A sum of squares for the Hubbard model on an open chain of five sites

The operator cᵢσ removes an electron of spin σ, with nᵢσ = c†ᵢσcᵢσ and nᵢ = nᵢ↑ + nᵢ↓. Summing over both spins, over all sites and over the bonds 1–2, 2–3, 3–4, 4–5, H = −Σ t(c†ᵢσcⱼσ + h.c.) + Σ U nᵢ↑nᵢ↓. There are N particles. Enclose the lowest eigenvalue E₀ for
  t = 2 on 1–2, 4–5 and 1 elsewhere; U = 4; N = 6

Bounds are rounded outwards (lower ones down, upper ones up). Unless stated otherwise, percentages come from the rounded numbers as printed.

The aim is to write the energy as a constant plus squares A†A, whose means cannot be negative. H is unchanged by complex conjugation, ↑ ↔ ↓ and the site permutation (1 5)(2 4). Average the ground state over the group that these generate, and write ≃ between operators that then have equal means. Then H ≃ −16c†₁↑c₂↑ − 8c†₂↑c₃↑ + 8n₁↑n₁↓ + 8n₂↑n₂↓ + 4n₃↑n₃↓. Take
  A₁ = 6c₃↑ − 4c₄↑ + 5c₅↑ − 6n₄↓c₄↑ + 5n₅↓c₅↑
    A₁†A₁ = 36n₃↑ + 16n₄↑ + 25n₅↑ + 84n₄↑n₄↓ + 75n₅↑n₅↓ − (24c†₃↑c₄↑ − 30c†₃↑c₅↑ + 20c†₄↑c₅↑ + 36n₄↓c†₃↑c₄↑ + 30n₄↓c†₄↑c₅↑ − 30n₅↓c†₃↑c₅↑ + 20n₅↓c†₄↑c₅↑ + 30n₄↓n₅↓c†₄↑c₅↑ + h.c.) ≃ 25n₁↑ + 16n₂↑ + 36n₃↑ − 40c†₁↑c₂↑ + 60c†₁↑c₃↑ − 48c†₂↑c₃↑ + 75n₁↑n₁↓ + 84n₂↑n₂↓ − 40n₁↑c†₁↓c₂↓ + 60n₁↑c†₁↓c₃↓ − 60n₂↑c†₁↓c₂↓ − 72n₂↑c†₂↓c₃↓ − 60n₁↑n₂↑c†₁↓c₂↓
  A₂ = 5c†₁↑ − 2c†₂↑ − 5n₁↓c†₁↑ + 2n₂↓c†₂↑ − 2n₃↓c†₃↑
    A₂†A₂ = 29 − 25n₁↑ − 25n₁↓ − 4n₂↑ − 4n₂↓ + 4n₃↓ + 25n₁↑n₁↓ + 4n₂↑n₂↓ − 4n₃↑n₃↓ + (10c†₁↑c₂↑ − 10n₁↓c†₁↑c₂↑ − 10n₂↓c†₁↑c₂↑ + 10n₃↓c†₁↑c₃↑ − 4n₃↓c†₂↑c₃↑ + 10n₁↓n₂↓c†₁↑c₂↑ − 10n₁↓n₃↓c†₁↑c₃↑ + 4n₂↓n₃↓c†₂↑c₃↑ + h.c.) ≃ 29 − 50n₁↑ − 8n₂↑ + 4n₃↑ + 20c†₁↑c₂↑ + 25n₁↑n₁↓ + 4n₂↑n₂↓ − 4n₃↑n₃↓ − 20n₁↑c†₁↓c₂↓ − 20n₂↑c†₁↓c₂↓ + 20n₃↑c†₁↓c₃↓ − 8n₃↑c†₂↓c₃↓ + 20n₁↑n₂↑c†₁↓c₂↓ − 20n₁↑n₃↑c†₁↓c₃↓ + 8n₂↑n₃↑c†₂↓c₃↓
  A₃ = 5c†₁↑ + 2c†₂↑ − 8c†₃↑ − 3n₁↓c†₁↑ + 8n₃↓c†₃↑
    A₃†A₃ = 93 − 25n₁↑ − 21n₁↓ − 4n₂↑ − 64n₃↑ − 64n₃↓ + 21n₁↑n₁↓ + 64n₃↑n₃↓ − (10c†₁↑c₂↑ − 40c†₁↑c₃↑ − 16c†₂↑c₃↑ − 6n₁↓c†₁↑c₂↑ + 24n₁↓c†₁↑c₃↑ + 40n₃↓c†₁↑c₃↑ + 16n₃↓c†₂↑c₃↑ − 24n₁↓n₃↓c†₁↑c₃↑ + h.c.) ≃ 93 − 46n₁↑ − 4n₂↑ − 128n₃↑ − 20c†₁↑c₂↑ + 80c†₁↑c₃↑ + 32c†₂↑c₃↑ + 21n₁↑n₁↓ + 64n₃↑n₃↓ + 12n₁↑c†₁↓c₂↓ − 48n₁↑c†₁↓c₃↓ − 80n₃↑c†₁↓c₃↓ − 32n₃↑c†₂↓c₃↓ + 48n₁↑n₃↑c†₁↓c₃↓
  A₄ = 3c†₃↑ + 8c†₄↑ + 6c†₅↑ − n₃↓c†₃↑ − 2n₄↓c†₄↑ − n₅↓c†₅↑
    A₄†A₄ = 109 − 9n₃↑ − 5n₃↓ − 64n₄↑ − 28n₄↓ − 36n₅↑ − 11n₅↓ + 5n₃↑n₃↓ + 28n₄↑n₄↓ + 11n₅↑n₅↓ − (24c†₃↑c₄↑ + 18c†₃↑c₅↑ + 48c†₄↑c₅↑ − 8n₃↓c†₃↑c₄↑ − 6n₃↓c†₃↑c₅↑ − 6n₄↓c†₃↑c₄↑ − 12n₄↓c†₄↑c₅↑ − 3n₅↓c†₃↑c₅↑ − 8n₅↓c†₄↑c₅↑ + 2n₃↓n₄↓c†₃↑c₄↑ + n₃↓n₅↓c†₃↑c₅↑ + 2n₄↓n₅↓c†₄↑c₅↑ + h.c.) ≃ 109 − 47n₁↑ − 92n₂↑ − 14n₃↑ − 96c†₁↑c₂↑ − 36c†₁↑c₃↑ − 48c†₂↑c₃↑ + 11n₁↑n₁↓ + 28n₂↑n₂↓ + 5n₃↑n₃↓ + 16n₁↑c†₁↓c₂↓ + 6n₁↑c†₁↓c₃↓ + 24n₂↑c†₁↓c₂↓ + 12n₂↑c†₂↓c₃↓ + 12n₃↑c†₁↓c₃↓ + 16n₃↑c†₂↓c₃↓ − 4n₁↑n₂↑c†₁↓c₂↓ − 2n₁↑n₃↑c†₁↓c₃↓ − 4n₂↑n₃↑c†₂↓c₃↓
  (Σn − 6) ≃ −6 + 4n₁↑ + 4n₂↑ + 2n₃↑, whose mean is 0
Let W = A₁†A₁ + 4A₂†A₂ + 2A₃†A₃ + 6A₄†A₄ + 144(Σn − 6), and compare it with the energy term by term:
operator | coefficient in W | in 36H
c†₁↑c₂↑ | −40 + 4·20 + 2·(−20) + 6·(−96) = −576 | −576
c†₂↑c₃↑ | −48 + 2·32 + 6·(−48) = −272 | −288
n₁↑n₁↓ | 75 + 4·25 + 2·21 + 6·11 = 283 | 288
n₂↑n₂↓ | 84 + 4·4 + 6·28 = 268 | 288
n₃↑n₃↓ | 4·(−4) + 2·64 + 6·5 = 142 | 144
n₃↑ | 36 + 4·4 + 2·(−128) + 6·(−14) + 144·2 = 0 | 0
c†₁↑c₃↑ | 60 + 2·80 + 6·(−36) = 4 | 0
n₂↑c†₂↓c₃↓ | −72 + 6·12 = 0 | 0
n₁↑c†₁↓c₃↓ | 60 + 2·(−48) + 6·6 = 0 | 0
n₂↑ | 16 + 4·(−8) + 2·(−4) + 6·(−92) + 144·4 = 0 | 0
n₁↑c†₁↓c₂↓ | −40 + 4·(−20) + 2·12 + 6·16 = 0 | 0
n₁↑ | 25 + 4·(−50) + 2·(−46) + 6·(−47) + 144·4 = 27 | 0
n₂↑c†₁↓c₂↓ | −60 + 4·(−20) + 6·24 = 4 | 0
n₁↑n₂↑c†₁↓c₂↓ | −60 + 4·20 + 6·(−4) = −4 | 0
n₃↑c†₁↓c₃↓ | 4·20 + 2·(−80) + 6·12 = −8 | 0
n₁↑n₃↑c†₁↓c₃↓ | 4·(−20) + 2·48 + 6·(−2) = 4 | 0
n₃↑c†₂↓c₃↓ | 4·(−8) + 2·(−32) + 6·16 = 0 | 0
n₂↑n₃↑c†₂↓c₃↓ | 4·8 + 6·(−4) = 8 | 0
1 | 4·29 + 2·93 + 6·109 + 144·(−6) = 92 | 0
So 36H ≃ W − 92 − 27n₁↑ − 4c†₁↑c₃↑ − 16c†₂↑c₃↑ + 5n₁↑n₁↓ + 20n₂↑n₂↓ + 2n₃↑n₃↓ − 4n₂↑c†₁↓c₂↓ + 8n₃↑c†₁↓c₃↓ + 4n₁↑n₂↑c†₁↓c₂↓ − 4n₁↑n₃↑c†₁↓c₃↓ − 8n₂↑n₃↑c†₂↓c₃↓. As ⟨W⟩ ≥ 0 and products of n's have means in [0, 1] and the other terms in [−½, ½], E₀ ≥ (−92 − 27 − 2 − 8 − 2 − 4 − 2 − 2 − 4)/36 = −143/36 ≥ −3.9723.

For an upper bound, take the product (unnormalized; a ket lists its sites' occupations 0, ↑, ↓ or 2, and its own creation operators stand in the order of those sites, ↑ before ↓):
  |220⟩ + 3|2↑↓⟩ − 3|2↓↑⟩ + 3|202⟩ − 3|↑2↓⟩ + 4|↑↓2⟩ + 3|↓2↑⟩ − 4|↓↑2⟩ + 2|022⟩ on sites 1, 2 and 3, with ⟨c†₁↑c₂↑⟩ = ⟨c†₁↓c₂↓⟩ = 29/82, ⟨c†₂↑c₃↑⟩ = ⟨c†₂↓c₃↓⟩ = 12/41, ⟨n₁↑n₁↓⟩ = 14/41, ⟨n₂↑n₂↓⟩ = 23/82, ⟨n₃↑n₃↓⟩ = 45/82
  3|20⟩ + 5|↑↓⟩ − 5|↓↑⟩ + 3|02⟩ on sites 4 and 5, with ⟨c†₄↑c₅↑⟩ = ⟨c†₄↓c₅↓⟩ = 15/34, ⟨n₄↑n₄↓⟩ = ⟨n₅↑n₅↓⟩ = 9/68
The blocks are created one after another. Between two of them, hopping has mean 0, and densities are independent. This gives −8·(29/82) − 4·(12/41) − 8·(15/34) = −128/17 from the hopping and 4·(14/41) + 4·(23/82) + 4·(45/82) + 8·(9/68) = 4002/697 from the interaction. So ⟨H⟩ = −1246/697 ≤ −1.7876.

Hence −3.9723 ≤ E₀ ≤ −1.7876, a gap of 29% of the energy that the trial state gains by hopping (7.529). Numerically (uncertified) E₀ ≈ −2.3167, so the lower bound has 76% of the slack. Of the unrounded lower bound's slack in the ground state, in shares rounded to add up, the squares in turn hold 11%, 13%, 5%, 9%, and the leftover terms 62%.